A conformal image of the disc, of degree 7 and with twofold symmetry

The region is the image of |z| < 1 under f = z + z³/4 + z⁵/20 + z⁷/28. Bound the lowest eigenvalue λ of the continuum −∇² with a hard wall.

Bounds are rounded outwards (lower ones down, upper ones up). Gaps and percentages come from the printed bounds.

Here f′ = 1 + 3z²/4 + z⁴/4 + z⁶/4. As (1 − z²)f′ = 1 − z²/4 − z⁴/2 − z⁸/4 has a positive real part, f is close-to-convex and so one-to-one (Kaplan). Pulled back to the disc, with z = r exp(iθ), the problem is −∇²ψ = λ|f′|²ψ. The area is π(1 + 3/16 + 1/80 + 1/112) ≤ 1.20893π, so with j = 2.4048255…, Faber–Krahn gives λ ≥ j²/1.20893 ≥ 4.783. The trial state 1 − r² gives λ ≤ 1/(1/6 + 3/320 + 1/3360 + 1/8064) ≤ 5.667. The torsion function solves −∇²w₁ = |f′|² term by term:

source | term of w₁ | ∫source×w₁/π
1 | (1 − r²)/4 | 0.137519
9r⁴/16 | (1 − r⁶)/64 | 0.013299
r⁸/16 | (1 − r¹⁰)/1600 | 0.000600
r¹²/16 | (1 − r¹⁴)/3136 | 0.000325
3r²/2 × cos 2θ | (r² − r⁴)/8 × cos 2θ | 0.008733
3r⁶/8 × cos 2θ | (r² − r⁸)/160 × cos 2θ | 0.000886
r¹⁰/8 × cos 2θ | (r² − r¹²)/1120 × cos 2θ | 0.000160
r⁴/2 × cos 4θ | (r⁴ − r⁶)/40 × cos 4θ | 0.000292
3r⁸/8 × cos 4θ | (r⁴ − r¹⁰)/224 × cos 4θ | 0.000120
r⁶/2 × cos 6θ | (r⁶ − r⁸)/56 × cos 6θ | 0.000080

The last column adds up to m₁ ≤ 0.16202. The disc with the same torsional rigidity πm₁ has a lower level (Kohler-Jobin), so λ ≥ j²/√(8m₁) ≥ 5.0796. Iterate −∇²wₙ₊₁ = |f′|²wₙ exactly, with mₙ = ∫|f′|²wₙ/π and m₀ = area/π. Then wₙ has the energy m₂ₙ₋₁/m₂ₙ, an upper bound, and the variance m₂ₙ₋₂/m₂ₙ − (m₂ₙ₋₁/m₂ₙ)². From below, Payne–Rayner's (∫ψ)² ≥ (4π/λ)∫ψ² gives λ²ⁿ⁺¹ ≥ 4/m₂ₙ, and Temple can use λ₂ ≥ 9.56, twice Faber–Krahn's bound (Krahn–Szegő).

n | m₂ₙ₋₁ | m₂ₙ | variance | Payne–Rayner | Temple | upper | Temple's gap/upper | time so far
1 | 0.16201 | 0.028920 | 10.42 | 5.1715 | 2.969 | 5.603 | 47% | 2 ms
2 | 0.0053374 | 0.00099149 | 0.19 | 5.2620 | 5.337 | 5.3833 | 0.86% | 10 ms
3 | 0.00018447 | 3.4335×10⁻⁵ | 0.012 | 5.2937 | 5.3698 | 5.3727 | 0.054% | 40 ms

The best mixtures of the first two, three and four iterates put λ in [5.350, 5.376], [5.37149, 5.37181] and [5.371780, 5.371783]. Against the last upper bound, Faber–Krahn is 11% too low, and Kohler-Jobin 5.4%.